Rotational levels of ²⁴Mg¹²C⁺ up to J = 80

For the ⁴Σ⁻ state of ²⁴Mg¹²C⁺, with electron spin ignored, let ρ = r/(1.982 Å) > 0 be the scaled bond length and z = 1 − 1/ρ. At rotational quantum number J, in cm⁻¹,

H_J = 0.5365(−d²/dρ² + J(J + 1)/ρ²) + V, V = 198700z² − 210000z³ − 551000z⁴ − 1456000z⁵ + 7100000z⁶.

The constant B = 0.5365 belongs to the reduced mass 7.9983 u. V was fitted to CCSD(T)/def2-TZVPP energies from 1.72 to 2.54 Å (rms error 10 cm⁻¹ about its unrounded minimum) and made to keep a single well outside that range; the rounded numbers define H_J.

Bound the lowest eigenvalue E(J) for J ≤ 80, and the rotational constant B₀ = 0.5365⟨1/ρ²⟩ of the J = 0 state. All claims are about this model, not about experiment.

Bounds, including the coefficients of linear ones, the range of B₀'s percentage change and any figure marked "at least", are rounded outwards (lower ones down, upper ones up). Gaps and percentages come from the printed numbers.

By Sturm's theorem V ≥ 101190z² for all z < 1. The right side is Kratzer's potential, 101190/ρ² − 202380/ρ + 101190. Its 1/ρ² term joins the centrifugal one, leaving a Coulomb problem at any J. With g = 101190/0.5365 = 188611.370 and n = ½ + √(g + (J + ½)²),

E(J) ≥ 101190·(1 − g/n²).

At J = 0, n = 434.794393 and E ≥ 232.7; at J = 80, n = 442.191770 and E ≥ 3582.2. The curve 99000(z + 0.003)² − 2, also under V and with its own g = 184529.357, gives a lower bound β on the next level when n is raised by 1.

Trial functions ρ^p exp(−bρ) have rational moments. For J = 0 take p = 604.8 and b = 603, so that (1209.6 − k)⟨zᵏ⁺¹⟩ = (3.6 − 2k)⟨zᵏ⟩ + k⟨zᵏ⁻¹⟩ and ⟨z⟩ = 0.00298, ⟨z²⟩ = 0.000831344, ⟨z³⟩ = 4.65×10⁻⁶, ⟨z⁴⟩ = 2.058×10⁻⁶, ⟨z⁵⟩ = 7.93×10⁻⁹ and ⟨z⁶⟩ = 8.50×10⁻⁹. The kinetic energy is 0.5365·603²/1208.6 = 161.407 and ⟨V⟩ = 165.188 − 0.977 − 1.134 − 0.012 + 0.060. The sum ε, rounded up below, is an upper bound, and with the variance σ² Temple's lower bound is ε − σ²/(β − ε).

J | Kratzer's bound | p | b | ε | σ² | β | Temple's bound
0 | 232.7 | 604.8 | 603 | 324.54 | 166 | 690 | 324.07
20 | 456.7 | 602.5 | 600 | 548.44 | 172 | 913.8 | 547.96
40 | 1102.0 | 601.5 | 597 | 1195.89 | 177 | 1558.2 | 1195.39
60 | 2152.3 | 597.8 | 590 | 2258.27 | 191 | 2606.9 | 2257.71
80 | 3582.2 | 589.4 | 577 | 3721.22 | 219 | 4033.9 | 3720.51

At J = 80 the gap between the bounds, relative to the rotational energy 3397, is 4.1% with Kratzer's curve (200 ms) and 0.021% with Temple's (70 ms, given β). Mixing in the powers ρ^(p−2) to ρ^(p+2) gives [3721.0894, 3721.0906], or 3.5×10⁻⁵% (4 ms, given β, p and b), and with ρ^(p−4) to ρ^(p+4) the gap is 8.8×10⁻⁸% (8 ms). Those nine functions give 324.444871 ≤ E(0) ≤ 324.444873, 548.346362 ≤ E(20) ≤ 548.346364, 1195.789338 ≤ E(40) ≤ 1195.789340, 2258.156036 ≤ E(60) ≤ 2258.156038 and 3721.090411 ≤ E(80) ≤ 3721.090414.

H_J is linear in λ = J(J + 1), so E is a minimum of linear functions and concave in λ. It lies above the chord from λ = 0 to 6480, and below the line given by the J = 0 trial function, whose ⟨1/ρ²⟩ is 1206²/(1209.6·1208.6). For all 81 values of J at once,

324.444 + 0.524173λ ≤ E(J) ≤ 324.54 + 0.533753λ.

At J = 40 (λ = 1640) this reads 1184.08772 ≤ E ≤ 1199.89492. The chord loses 12 there, against 94 for Kratzer's curve.

B₀ is the slope at λ = 0, so it lies between the slopes of the chords on either side. The operator is just as well defined for the unphysical λ = ±¼. Thirteen functions give E ≥ 324.311443660 at λ = −¼, E ≤ 324.444872488 at 0 and E ≥ 324.578301129 at ¼, so 0.53371456 ≤ B₀ ≤ 0.53371532. Zero-point motion thus changes the rotational constant of ²⁴Mg¹²C⁺ by −0.5192% to −0.5190%. Dunham's first-order estimate, with ω = 2√(0.5365·198700) and a₁ = −210000/198700 − 2, is B + 3B²(1 + a₁)/ω = 0.5337801, too high by at least 6.4×10⁻⁵.

Concavity also makes the rigid rotor E(0) + B₀λ an upper bound. Its certified excess, beside the usual centrifugal estimate (0.5365²/198700)λ², is:

J | excess | estimate
20 | [0.25862, 0.25895] | 0.25553
40 | [3.9474, 3.9487] | 3.8961
60 | [19.6841, 19.6870] | 19.405
80 | [61.8248, 61.8298] | 60.826

At J = 80 the estimate is too low by at least 0.99.

Gaps and ratios use the printed bounds unless stated. Intermediate decimals and uncertified values are each rounded from full precision.